Pairing of 13 active electrons in shells of a spherical metal cluster: quasi-spin bounds

Above six frozen levels, the model keeps six levels (1g, 2d, 1h, 3s, 2f, 1i) at ε = 0, 1.6, 2.1, 2.2, 4.2, 4.4 (in model units), with room for 9, 5, 11, 1, 7, 13 time-reversed pairs. Of the 13 electrons, one in 2f stays unpaired (seniority 1), and its fixed energy 4.2 is left out. With p_j pairs in level j, and S₊ = Σ S_j₊ creating a pair in any state,
H = 3.2 p₂ + 4.2 p₃ + 4.4 p₄ + 8.4 p₅ + 8.8 p₆ − G S₊S₋, G = 0.15.
Bound the lowest energy E in this sector.

Bounds are rounded outwards (lower ones down, upper ones up), and the terms that go into them to the safe side. Gaps come from the printed numbers, unless stated otherwise.

Blocking leaves Ω = 9, 5, 11, 1, 6, 13 places for 6 pairs. The levels are quasi-spins 9/2, 5/2, 11/2, 1/2, 3, 13/2, with S_j₊S_j₋ = p_j(Ω_j − p_j + 1). The Fermi sea p = (6, 0, 0, 0, 0, 0) gives E ≤ 0 − 0.15·(6·4) = −3.6. The total quasi-spin is ≤ 45/2, so its Casimir gives S₊S₋ ≤ 6·40 = 240 and E ≥ 0 − 0.15·240 = −36. The state φ that attains 240 fills each level to 2/15, and has energy (2/15)·231.4 − 36 ≤ −5.14.

Cooper pairs as bosons. Since p_j ≥ S_j₊S_j₋/Ω_j, Cauchy–Schwarz shows that each pair has at least the energy z, for any z < 0 with G Σ Ω_j/(2ε_j − z) ≤ 1. At z = −3.311 that sum is 0.15·(9/3.311 + 5/6.511 + 11/7.511 + 1/7.711 + 6/11.711 + 13/12.111) < 1, so E ≥ 6·(−3.311) ≥ −19.87.

Two-level pieces. Write H as a sum of five pieces, each with one step of the spectrum and a share of G, so that E is at least the sum of their minima. With q pairs above level k, a piece is tridiagonal in q, for two quasi-spins that Perron–Frobenius makes maximal.
k | piece | quasi-spins | q | lowest ≥
1 | 3.2 q − 0.075 S₊S₋ | 9/2, 18 | 0 to 6 | −6.359
2 | 1 q − 0.0225 S₊S₋ | 7, 31/2 | 0 to 6 | −2.581
3 | 0.2 q − 0.003 S₊S₋ | 25/2, 10 | 0 to 6 | −0.466
4 | 4 q − 0.048 S₊S₋ | 13, 19/2 | 0 to 6 | −7.390
5 | 0.4 q − 0.0015 S₊S₋ | 16, 13/2 | 0 to 6 | −0.255
Piece 1 has diagonal (−1.8, −1.375, −0.65, 0.375, 1.7, 3.325, 5.25) and off-diagonal −0.075·(√864, √1750, √2448, √2772, √2560, √1674). Shifted by 6.359, its pivots are 4.56, 3.92, 3.20, 2.43, 1.63, 0.862, 0.69 > 0.
Piece 2 has diagonal (−1.215, −0.8225, −0.34, 0.2325, 0.895, 1.6475, 2.49) and off-diagonal −0.0225·(√1674, √3000, √3828, √4032, √3510, √2184). Shifted by 2.581, its pivots are 1.37, 1.14, 0.907, 0.676, 0.456, 0.328, 1.7 > 0.
Piece 3 has diagonal (−0.36, −0.175, 0.022, 0.231, 0.452, 0.685, 0.93) and off-diagonal −0.003·(√2400, √3990, √4752, √4692, √3840, √2250). Shifted by 0.466, its pivots are 0.106, 0.0872, 0.0763, 0.137, 0.609, 1.09, 1.4 > 0.
Summing all five, E ≥ −17.06.

Cauchy–Schwarz. With weights w = 0.316, 0.154, 0.23, 0.025, 0.089, 0.186 of sum 1, S₊S₋ ≤ Σ S_j₊S_j₋/w_j, so H ≥ Σ f_j(p_j) with convex f_j:
f₁ = −(0.15/0.316) p(10 − p), increments −4.27, −3.32, −2.37, −1.42, …, 3.32
f₂ = 3.2 p − (0.15/0.154) p(6 − p), increments −1.67, 0.28, 2.23, 4.17, 6.12
f₃ = 4.2 p − (0.15/0.23) p(12 − p), increments −2.97, −1.67, −0.37, 0.94, …, 10.07
f₄ = 4.4 p − (0.15/0.025) p(2 − p), increments −1.60
f₅ = 8.4 p − (0.15/0.089) p(7 − p), increments −1.71, 1.66, 5.03, 8.40, 11.77, 15.14
f₆ = 8.8 p − (0.15/0.186) p(14 − p), increments −1.68, −0.07, 1.54, 3.15, …, 17.67
The 6 smallest increments end at −1.68 (next: −1.67) and give p = (3, 0, 1, 0, 1, 1), so E ≥ −9.969 + 0 − 2.974 + 0 − 1.713 − 1.684 ≥ −16.34.

Barta. No off-diagonal element of H is positive, so E is at least the least local energy Hψ/ψ of any ψ > 0. With the amplitude Π x_j^p_j on each placement of the 6 pairs, Hψ/ψ = Σ 2ε_j p_j − G[6 + (Σ p_j/x_j)(Σ (Ω_j − p_j) x_j)]. For x = 1, 0.5082, 0.4408, 0.4293, 0.2827, 0.2733, the five lowest of the 335 fillings p and the highest are
(0, 0, 0, 0, 0, 6): 52.8 − 0.15·(6 + 21.954·20.4284) ≥ −15.38
(0, 0, 0, 0, 1, 5): 52.4 − 0.15·(6 + 21.8323·20.419) ≥ −15.37
(0, 0, 0, 0, 2, 4): 52 − 0.15·(6 + 21.711·20.4096) ≥ −15.37
(0, 0, 0, 0, 3, 3): 51.6 − 0.15·(6 + 21.589·20.4002) ≥ −15.37
(0, 5, 1, 0, 0, 0): 20.2 − 0.15·(6 + 12.108·19.0864) ≥ −15.37
(3, 0, 0, 0, 0, 3): 26.4 − 0.15·(6 + 13.977·18.2483) ≥ −12.76
So E ≥ −15.38.

The projected BCS state (S₁₊ + 0.51 S₂₊ + 0.44 S₃₊ + 0.42 S₄₊ + 0.26 S₅₊ + 0.25 S₆₊)⁶|blocked⟩/6! has a squared norm of about 4296, the t⁶ coefficient of (1 + t)⁹ (1 + 0.2601 t)⁵ (1 + 0.1936 t)¹¹ (1 + 0.1764 t) (1 + 0.0676 t)⁶ (1 + 0.0625 t)¹³. It has ⟨p⟩ ≈ 3.45, 0.663, 1.12, 0.0932, 0.225, 0.451 and, from unrounded values, Σ 2ε_j⟨p_j⟩ ≤ 13.07968 and ⟨S₊S₋⟩ ≥ 181.71279, so E ≤ 13.07968 − 0.15·181.71279 ≤ −14.1772. Barta's least and greatest local energies Hψ/ψ for a converged ψ > 0 (335 components, 30 ms) give −14.1867 ≤ E ≤ −14.1866, with ⟨p⟩ ≈ 3.45, 0.663, 1.09, 0.0941, 0.231, 0.466. That upper bound is a gain of 10.5866 on the sea, of which this projected state misses 0.089%.

The column G = 0.15 gives the gap from each lower bound above to −14.1866, as a share of that gain. The other two use their own gains, and retuned, unrounded bounds.
method | G = 0.0375 | G = 0.15 | G = 0.6 | time
Casimir | 2612% | 206% | 28% | <1 ms
bosons | 222% | 54% | 18% | 0.2 s
two-level pieces | 113% | 27% | 0.98% | 0.1 s
Cauchy–Schwarz | 0.55% | 20% | 12% | 0.1 s
Barta | 99% | 11% | 0.30% | 50 ms